Weighted clusters for the spin-1/2 ring-exchange model on a six-coordinated hexagonal net, J = (1, 0.6), K = 0.5

Spins 1/2 sit on an infinite six-coordinated hexagonal net. Its 3D cell has six sites (A1 to A6), and A2(0,1,0) is A2 shifted by (0,1,0) cells. Each cell's 18 bonds form two symmetry classes:
class 1, J₁ = 1: A1–A2, A1–A2(0,1,0), A1–A3, A1–A3(1,1,0), A2–A3, A2–A3(1,0,0), A4–A5, A4–A5(−1,0,0), A4–A6, A4–A6(−1,−1,0), A5–A6, A5–A6(0,−1,0) (making sheets)
class 2, J₂ = 0.6: A1–A4(1,1,1), A1–A5, A2–A4, A2–A6(0,−1,1), A3–A5(−1,0,1), A3–A6 (making chains)
H = Σ J Sᵢ·Sⱼ + K Σ R counts each bond once, with K = 0.5 and ħ = 1. Each cell has a term R on the rings A1–A2–A4–A5, A1–A2(0,1,0)–A6(0,0,1)–A4(1,1,1), A1–A3–A6–A5, A1–A3(1,1,0)–A5(0,1,1)–A4(1,1,1), A2–A3–A6–A4 and A2–A3(1,0,0)–A5(0,0,1)–A6(0,−1,1). It is the cyclic permutation of the four spins plus its inverse. Bound the ground-state energy per site, e.

Bounds are rounded outwards (lower ones down, upper ones up). Unless stated otherwise, gaps and percentages come from the printed numbers.

Let c₁, c₂ be the means of ⟨S·S⟩ over each class and r that of ⟨R⟩ over the rings. Then e = 2c₁ + 0.6 c₂ + 0.5 r. One bond has S·S = −3/4, 1/4 at total spin 0, 1, with levels −0.75, 0.25 in class 1; −0.45, 0.15 in class 2. R lies between −2 and 2. Term by term, e ≥ −2 × 0.75 − 0.45 − 1 = −2.9500.

Any state bounds e from above. These repeat a unit along the given cell vectors, perhaps with commuting or disjoint gates on top, so that interval arithmetic can evaluate them on the infinite lattice.
optimized unit | repeated by | e ≤
18 unentangled spins | (2,1,0) (1,2,0) (0,0,1) | −0.4 + 10⁻⁶
one 12-site cluster | (1,2,0) (1,0,0) (0,0,1) | −0.6502
one 12-site cluster joined by four 3-site gates | (1,2,0) (1,0,0) (0,0,1) | −0.6728

For Anderson's cluster bound, spread one cell's total couplings, 12 for c₁, 3.6 for c₂ and 3 for r, over the matching terms in a cluster, to make an operator W. Averaged over its symmetry copies, ⟨W⟩ = 6e in the ground state, so e ≥ λ/6 for its lowest eigenvalue λ. The weights can be tuned, and other terms added with weights that cancel over equivalent places, since neither changes that average. These are six of 47 clusters tried with tuned weights, each the best trade-off of bound and simplicity in its size range, except IV, picked as a weaker contrast:
I, a class-1 triangle with three of its twelve neighbours: A1, A2, A3, A4, A5, A6
II, a class-1 bond with five of its nine neighbours and one further site: A1, A2, A3, A5, A4, A3(1,0,0), A1(0,−1,0), A6
III, A1 with its six neighbours and four further sites: A1, A2, A3(1,1,0), A3, A2(0,1,0), A5, A4(1,1,1), A6, A6(0,0,1), A4, A5(0,1,1)
IV, a class-1 triangle with nine of its twelve neighbours: A1, A2, A3, A4, A5, A6, A2(0,1,0), A3(1,0,0), A1(−1,−1,0), A1(0,−1,0), A2(−1,0,0), A3(1,1,0)
V, a class-1 bond with eight of its nine neighbours and three further sites: A1, A2, A3, A5, A4, A3(1,0,0), A1(0,−1,0), A3(1,1,0), A2(0,1,0), A6, A6(0,−1,1), A5(0,0,1), A4(1,0,1)
VI, a class-1 bond with eight of its nine neighbours and four further sites: A1, A2, A3, A5, A4, A3(1,0,0), A1(0,−1,0), A3(1,1,0), A2(0,1,0), A6, A6(0,−1,1), A5(0,0,1), A4(1,0,1), A6(0,0,1)

The table has certified lower bounds on e, with the number of free weights in brackets. The gap is from a row's best bound to the best trial state's energy, relative to 0.7978, that state's depth below the infinite-temperature energy 0.125.
cluster | sites | bonds by class | equal weights | tuned weights | added pair terms | added four-site terms | gap | seconds
I | 6 | 6+3 | −1.2167 | none free | none free | none free | 68% | <0.1
II | 8 | 9+3 | −1.2167 | −1.1497 (12) | −1.1375 (17) | −1.1190 (56) | 56% | 0.2
III | 11 | 12+6 | −1.1859 | −1.0629 (9) | −1.0541 (13) | −0.9906 (46) | 40% | 2
IV | 12 | 15+3 | −1.2167 | −1.1030 (4) | −1.1030 (5) | −1.1006 (14) | 54% | 1
V | 13 | 15+6 | −1.1892 | −1.0479 (24) | −1.0374 (57) | not run | 46% | 15
VI | 14 | 16+7 | −1.2107 | −1.0479 (26) | −1.0366 (70) | not run | 46% | 19
On III, tuned weights close 24% of the gap from −1.1859, added pair terms 1.7% and added four-site terms 12%. The 11 sites of III beat the 12 of IV by 0.11.

Number the sites of III from 1 to 11. Each row's terms share its weight evenly.
for | terms | equal weight | mean in a ground state of that W | tuned weight
c₁ | 1–2, 1–3 | 2 | −0.190 | 5.74
c₁ | 1–4, 1–5 | 2 | −0.190 | 5.75
c₁ | 2–4, 3–5 | 2 | −0.324 | 1.39
c₁ | 6–8, 7–9 | 2 | −0.286 | −0.35
c₁ | 6–10, 7–11 | 2 | −0.286 | −0.36
c₁ | 8–10, 9–11 | 2 | −0.176 | −0.17
c₂ | 1–6, 1–7 | 1.2 | 0.140 | 2.82
c₂ | 2–10, 3–11 | 1.2 | −0.210 | 0.39
c₂ | 4–8, 5–9 | 1.2 | −0.210 | 0.39
r | 1–2–10–6, 1–3–11–7 | 1 | −1.016 | 1.36
r | 1–4–8–6, 1–5–9–7 | 1 | −1.016 | 1.36
r | 2–4–8–10, 5–3–11–9 | 1 | −1.840 | 0.28
Equal weights let r be −1.840 on 2–4–8–10 but −1.016 on the equivalent 1–4–8–6. Tuning gives these two terms the weights 0.14 and 0.68, and both means become −1.127 in a mixture of the tuned W's lowest states. For total Sᶻ = 1/2, 3/2, 5/2, 7/2, 9/2, W's lowest levels are −6.3787, −6.3787, −5.9242, −5.4587, −4.9651, and no other sector goes below the least of them. With these rounded weights, interval Cholesky factorization proves W ≥ −6.3788, so e ≥ −1.0632. The table's −1.0629 comes from a separate certificate, with the weights tuned to seven decimals.

That optimum still tells apart operators that the lattice makes equivalent. Added terms equalize the sets (a) and (b) in turn.
set | added terms | mean just before its turn | weight
(a) | S·S on 1–10, 1–11 | 0.047 | 0.82
(a) | S·S on 2–8, 3–9 | 0.023 | 0.19
(a) | S·S on 4–6, 5–7 | −0.016 | −1.01
(b) | S·S on 1–8, 1–9 | 0.044 | 0.82
(b) | S·S on 2–6, 3–7 | −0.032 | −1.01
(b) | S·S on 4–10, 5–11 | 0.018 | 0.19
The twelve earlier weights are now 5.75, 5.75, 1.76, −0.56, −0.56, −0.14, 2.46, 0.57, 0.57, 1.37, 1.37, 0.26. With this rounding, W ≥ −6.3260, so e ≥ −1.0544, a gain of 0.0088. With unrounded weights, the two steps bring 42% and 58% of the gain. The table's −1.0541 comes from a separate certificate, with the weights tuned to seven decimals.

The best lower bound is the table's entry for III with added four-site terms, whose certificate isn't printed. So −0.9906 ≤ e ≤ −0.6728, which is 0.2728 to 0.5906 below the unentangled state's −0.4. Diagonalizing 18 sites with periods (2,1,0) (1,2,0) (0,0,1) gives an uncertified −0.8945.
uncertified mean | optimum of cluster III | best trial state | difference × coefficient in e
c₁ | −0.2058 | −0.1676 | 0.0764
c₂ | −0.1427 | −0.0762 | 0.0399
r | −0.9864 | −0.5840 | 0.2012
The last column adds up to 0.3175, which differs from cluster III's gap of 0.3178 owing to rounding.

Retuning cluster V, without added terms, at other values of K gives these bounds, beside its uncertified means:
K | e ≥ | c₁ | c₂ | r
−0.1 | −0.6813 | −0.21 | −0.34 | 0.70
0.1 | −0.6268 | −0.22 | −0.16 | −0.87
0.3 | −0.8288 | −0.21 | −0.13 | −1.07
0.7 | −1.2715 | −0.21 | −0.12 | −1.12
0.9 | −1.4969 | −0.20 | −0.12 | −1.13
1.3 | −1.9504 | −0.20 | −0.12 | −1.14
Used as a trial state at another K, the original ground state has energy e + (r)(K − 0.5), which can't be below that row's bound. Since e ≤ −0.6728, K = 1.3 gives r ≥ (−1.9504 + 0.6728)/0.8 ≥ −1.597 and K = 0.1 gives r ≤ (−0.6268 + 0.6728)/(−0.4) ≤ −0.115.